Moment hierarchy for the spin-2 Heisenberg model on a modulated diamond lattice, J = (1, 0.5)

Spins 2 sit on an infinite diamond lattice with a periodic pattern of couplings. Its 3D cell has eight sites (A1 to A8), and A7(0,−1,0) is A7 shifted by (0,−1,0) cells. Each cell's 16 bonds form two symmetry classes:
class 1, J₁ = 1: A1–A3, A2–A4, A5–A8, A6–A7 (making dimers)
class 2, J₂ = 0.5: A1–A2, A1–A7(0,−1,0), A1–A8(−1,0,0), A2–A5, A2–A6(0,0,1), A3–A4(−1,0,0), A3–A5(−1,0,−1), A3–A6, A4–A7, A4–A8(0,1,0), A5–A7(0,−1,1), A6–A8(−1,1,−1) (making a connected net)
H = Σ J Sᵢ·Sⱼ counts each bond once, with ħ = 1. Bound the ground-state energy per site, e.

Bounds and proved ranges are rounded outwards (lower ends down, upper ends up), and a tiny safety margin can shift even round values. Gaps and percentages come from the printed numbers.

Let c₁, c₂ be the means of ⟨S·S⟩ over each class. Then e = 0.5 c₁ + 0.75 c₂. Squares give a first bound. Their four-spin terms cancel by S×S = iS, and an unbonded pair is given its extreme S·S.
Let S be A1's spin, and L₁ the spin of A3 and L₂ the sum over A2, A7(0,−1,0), A8(−1,0,0). For U = −5.6 S − 2L₁ − L₂ + iS×(L₁ + 0.5 L₂) and V = 11.1 + S·(L₁ + 0.5 L₂),
  0 ≤ U†·U + V² = 311.37 + 50.8 S·L₁ + 26.65 S·L₂ + 10L₁² + 10L₁·L₂ + 2.5 L₂².
On average S·L₁ = c₁, S·L₂ = 3c₂, L₁² = 6, L₁·L₂ ≤ 12 and L₂² ≤ 42, so 50.8 c₁ + 79.95 c₂ ≥ −596.37.
Multiplying by 0.009381 gives e ≥ −5.59455 + R, with the remainder R = 0.02345 c₁ − 0.00002 c₂ (rounded away from zero). Since c₁ ≥ −6 and c₂ ≤ 4, R ≥ −0.14078. So e ≥ −5.7354.

Any state bounds e from above. These repeat a unit along the given cell vectors, perhaps with commuting or disjoint gates on top, so that interval arithmetic can evaluate them on the infinite lattice.
optimized unit | repeated by | e ≤
eight unentangled spins | (1,0,0) (0,1,0) (0,0,1) | −5 + 10⁻⁶
eight spins with 16 commuting gates exp(−iθSᶻSᶻ), one a bond, in local axes | (1,0,0) (0,1,0) (0,0,1) | −5.3656
four 6-site clusters | (1,0,0) (0,1,0) (0,0,3) | −5.2833
four 6-site clusters joined by twelve 2-site gates | (1,0,0) (0,1,0) (0,0,3) | −5.3454

The matrix ⟨P†Q⟩ over any list of operators is positive semidefinite in every state. A ground state averaged over symmetries keeps its energy, so entries can be equated under translations and 24 point operations, and many vanish or coincide by spin symmetries and time reversal. Optimizing over the remaining entries, or moments, is a semidefinite program, whose dual certificate is verified in interval arithmetic. The list is centred on A1, with 1 included, and reach is the sum of an operator's sites' distances from the centre, in bonds. For example, with A1, A3, A2 as sites 0 to 2, the matrix's real part, summed over components, includes
P \ Q | S₀ | S₁ | S₂ | iS₀×S₁ | iS₀×S₂
S₀ | 6 | c₁ | c₂ | −c₁ | −c₂
S₁ | c₁ | 6 | ⟨S₁·S₂⟩ | c₁ | 0
S₂ | c₂ | ⟨S₁·S₂⟩ | 6 | 0 | c₂
iS₀×S₁ | −c₁ | c₁ | 0 | 36 − c₁ − ⟨(S₀·S₁)²⟩ | 6⟨S₁·S₂⟩ − Re⟨(S₀·S₁)(S₀·S₂)⟩
iS₀×S₂ | −c₂ | 0 | c₂ | 6⟨S₁·S₂⟩ − Re⟨(S₀·S₁)(S₀·S₂)⟩ | 36 − c₂ − ⟨(S₀·S₂)²⟩

rung | operators added (how many) | moments | e ≥ | relative gap to −5.3656 | uncertified c₁, c₂ | seconds
1 | Sᵢ to reach 1 (5) | 4 | −7.5001 | 40% | −6.00, −6.00 | <0.1
2 | Sᵢ to reach 4 (83) | 101 | −7.5001 | 40% | −6.00, −6.00 | <0.1
3 | Sᵢ·Sⱼ on bonds to reach 5 (52) | 206 | −7.5001 | 40% | −6.00, −6.00 | <0.1
4 | Sᵢ×Sⱼ on bonds to reach 5 (52) | 408 | −5.5024 | 2.5% | −4.74, −4.18 | 0.2
5 | rank-2 SᵢSⱼ on bonds to reach 5 (52) | 408 | −5.5024 | 2.5% | −4.74, −4.18 | 0.2
6 | products of spins two steps apart to reach 2 (54) | 957 | −5.4711 | 2.0% | −4.72, −4.15 | 0.7
7 | three-spin products to reach 2 (24) | 1273 | −5.4636 | 1.8% | −4.72, −4.14 | 1
8 | Sᵢ to reach 6 (239); Sᵢ·Sⱼ on bonds to reach 7 (112); Sᵢ×Sⱼ on bonds to reach 7 (112); rank-2 SᵢSⱼ on bonds to reach 7 (112); three-spin products to reach 3 (72) | 4176 | −5.4460 | 1.5% | −4.70, −4.12 | 19
Rank 2 is the symmetric traceless part of the tensor product, and pairs two steps apart get all three products. Three-spin products live on connected triples, as Sᵢ(Sⱼ·Sₖ) and Sᵢ·(Sⱼ×Sₖ). The levels of a two-arm star require c₁ + c₂ ≥ −10, but rungs 1, 2 and 3 have −12.00, −12.00 and −12.00. Rung 4 has −8.92.

Starting from rung 7's −5.4636, each group of operators is either dropped or extended by one shell, and the extensions' gains were used to choose rung 8:
operators | e ≥ if dropped | next reach (how many) | moments | e ≥ if extended
Sᵢ | −5.5570 | 5 (147) | 1740 | −5.4570
Sᵢ·Sⱼ on bonds | −5.4784 | 7 (112) | 1608 | −5.4634
Sᵢ×Sⱼ on bonds | −5.5288 | 7 (112) | 1943 | −5.4534
rank-2 SᵢSⱼ on bonds | −5.4636 | 7 (112) | 2278 | −5.4636
products of spins two steps apart | −5.4747 | 4 (234) | 2942 | −5.4607
three-spin products | −5.4711 | 3 (72) | 1756 | −5.4583
Dropping Sᵢ costs most, 0.0934 or 95% of that rung's gap. Of the extensions that were run, that of Sᵢ×Sⱼ on bonds gains most, 0.0102 or 10% of that rung's gap.

Rung 8 raises the −5.7354 worked out above to −5.4460, with a separate certificate that isn't printed. So −5.4460 ≤ e ≤ −5.3656, which is 0.3656 to 0.4460 below the unentangled state's −5. Quantum Monte Carlo on 1728 sites at temperature 1/20 gives an uncertified −5.4266 ± 0.0011, 24% of the way from the lower bound to the upper. Minimizing and maximizing a mean under rung 7 and e ≤ −5.3656 bounds it too.
symmetry-averaged mean | rung 8, uncertified | best trial state | proved range
c₁ | −4.705 | −4.574 | −5.133 to −4.171
c₂ | −4.125 | −4.105 | −4.374 to −3.732
S·S on A1–A4 (2 steps) | 3.707 | not run | 3.291 to 3.943
S·S on A1–A5 (2 steps) | 3.630 | not run | 3.077 to 3.930
S·S on A1–A7 (3 steps) | −3.657 | not run | −4.128 to −3.008
S·S on A1–A8 (3 steps) | −3.611 | not run | −4.048 to −2.962
S·S on A1–A1(1,0,0) (4 steps) | 3.576 | not run | not run

At other values of the spin S, rung 7 and a state with commuting gates, its repeating unit and angles chosen afresh for each row, give these bounds, beside the rung's uncertified means, all divided by S²:
S | e/S² ≥ | e/S² ≤ | relative gap | c₁ | c₂ | S·S on A1–A4
1/2 | −1.8041 | −1.6845 | 7.1% | −2.07 | −1.03 | 0.68
1 | −1.4978 | −1.4413 | 3.9% | −1.41 | −1.06 | 0.86
3/2 | −1.4081 | −1.3737 | 2.5% | −1.25 | −1.05 | 0.91
5/2 | −1.3415 | −1.3224 | 1.4% | −1.14 | −1.03 | 0.94
3 | −1.3255 | −1.3100 | 1.2% | −1.11 | −1.02 | 0.95